Jaynes–Cummings–Hubbard model on the Shastry–Sutherland lattice at filling 1/2

Each site of the infinite Shastry–Sutherland lattice (a square lattice with orthogonal diagonals in every second square) holds any number of photons a, and one two-level atom with lowering operator σ, so that n = a†a + σ†σ counts excitations. A site has 4 square bonds and 1 diagonal bond.
H = −Σ_square K_ij − Σ_diagonal K_ij + Σ u_i, with K_ij = a_i†a_j + h.c. and u = −40(a†σ + σ†a).
Bound e, the lowest energy per site at mean density ⟨n⟩ = 1/2.

Bounds and percentage ranges are rounded outwards (lower ends down, upper ends up). Gaps and other percentages come from the printed numbers.

Anderson's bound writes H as a sum of overlapping cluster Hamiltonians h, each at least its lowest level. A chemical potential handles the density: replacing u by v = u + 40n shifts e by 20. Each h conserves N = Σ n, so small N can be diagonalized (levels at or near the minimum are rounded down, to certified floors). For the tail of large N, h is bounded by a sum of one-site floors, since ±K_ij ≤ n_i + n_j, and a tangent to the lower polariton, −40√n, gives u ≥ −89/4 − (1600/89)n.
A square bond has h = −K₁₂ + 0.2(v₁ + v₂). On |σ, σ⟩, |a, σ⟩, |a, a⟩, |aσ, 0⟩, |a², 0⟩ (symmetrized) it is [16, −8√2, 0, 0, 0; −8√2, 16, −8√2, −1, 0; 0, −8√2, 16, 0, −2; 0, −1, 0, 16, −8√2; 0, 0, −2, −8√2, 16]. For N = 0…2 the lowest levels are 0, −0.5157, −0.298. For whole n the floor is (303/89)n − 4.45 ≥ 3n − 4.45 on each end, so h ≥ 3N − 8.9, which is at least 0.1 from N = 3 on.
A diagonal bond has the same h as a square bond.
So e ≥ −20 + 2 × (−0.5157) + 1/2 × (−0.5157) ≥ −21.290.

Trial states bound e from above. The best Gutzwiller product of one-site states that was found has probabilities P(0), P(1), … ≈ 0.505, 0.490, 0.005, <0.001, … with |⟨a⟩| = 0.42 and |⟨σ⟩| = 0.37. From its unrounded amplitudes, on-site energy −19.868 and hopping −0.877 give e ≤ −20.745. Products of clusters of 2 sites, holding all the diagonal bonds, give −20.753. Those of 3 sites, holding 1/3 of the square bonds and 2/3 of the diagonal bonds, give −20.763. Those of 4 sites, holding 1/2 of the square bonds and 1/2 of the diagonal bonds, give −20.769.

In the table, a cluster's bonds first have equal weights within a class, each with its share of its ends. Then each u, n and bond gets its own weight. The chemical potential is optimized for every entry. Sectors up to the listed N (lower for a row's smaller clusters) are certified one by one, on symmetric states, which hold the lowest level by Perron–Frobenius. A star is all the bonds at one site. A star's rim is the bonds among its tips. Gaps from the reweighted bounds to −20.769 are relative to T = 0.898, the size of the hopping energy in the cluster product.
clusters | sites | N ≤ | states in the largest sector | e ≥ (equal) | e ≥ (reweighted) | gap | seconds
bonds | 2, 2 | 18 | 37 | −21.290 | −21.290 | 58% | 0.2
pairs of adjacent bonds of one class + diagonal bonds | 3, 2 | 5 | 56 | −21.059 | −21.056 | 32% | 0.2
triangles | 3 | 5 | 56 | −20.978 | −20.978 | 23% | 0.07
4-rings + diagonal bonds | 4, 2 | 6 | 99 | −21.055 | −21.052 | 32% | 0.2
two triangles on one bond | 4 | 6 | 192 | −20.974 | −20.974 | 23% | 0.2
stars | 6 | 13 | 14634 | −20.893 | −20.893 | 14% | 4
stars with their rims | 6 | 11 | 28700 | −20.912 | −20.892 | 14% | 9

Once averaged over the lattice's symmetries, a state has the same ⟨n⟩, ⟨u⟩ and ⟨K⟩ throughout each class, and reweighting exploits that. The optimum of the equally weighted stars with their rims has these uncertified averages:
part | averages | its best share of the class's u or K
α: 1 site of degree 5 | ⟨n⟩ = 0.50, ⟨u⟩ = −19.84 | 0.48
β: 2 sites of degree 2 | ⟨n⟩ = 0.50, ⟨u⟩ = −19.70 | 0.21
γ: 2 sites of degree 2 | ⟨n⟩ = 0.50, ⟨u⟩ = −19.98 | 0.20
δ: 1 site of degree 3 | ⟨n⟩ = 0.50, ⟨u⟩ = −20.07 | 0.11
2 square bonds α–β | ⟨K⟩ = 0.40 | 0.47
2 square bonds α–γ | ⟨K⟩ = 0.39 | 0.48
1 diagonal bond α–δ | ⟨K⟩ = 0.38 | 0.96
2 square bonds β–δ | ⟨K⟩ = 0.43 | 0.05
1 diagonal bond γ–γ | ⟨K⟩ = 0.46 | 0.04
After reweighting, ⟨u⟩ = −19.87 to −19.86 on sites, ⟨K⟩ = 0.41 on square bonds and ⟨K⟩ = 0.41 on diagonal bonds. Leaving the weights of n, of u or of the bonds unoptimized gives −20.900, −20.900 or −20.912. With all weights free, also making equivalent sites agree on every P(n) up to n = 4 adds nothing visible. Thus −20.892 ≤ e ≤ −20.769, and the Gutzwiller bound is too high by 2.6% to 17% of T.

With the hopping scaled by s, using reweighted two triangles on one bond:
s | e ≥ | Gutzwiller e ≤
1/4 | −20.220 | −20.163
1/2 | −20.456 | −20.341
3/4 | −20.708 | −20.534
5/4 | −21.254 | −20.973
3/2 | −21.547 | −21.219
2 | −22.167 | −21.763
As e is concave in s, the true hopping energy at s = 1 is at least (−22.167 + 20.769)/1 = −1.398 and at most (−20.769 + 20.22)/0.75 = −0.732.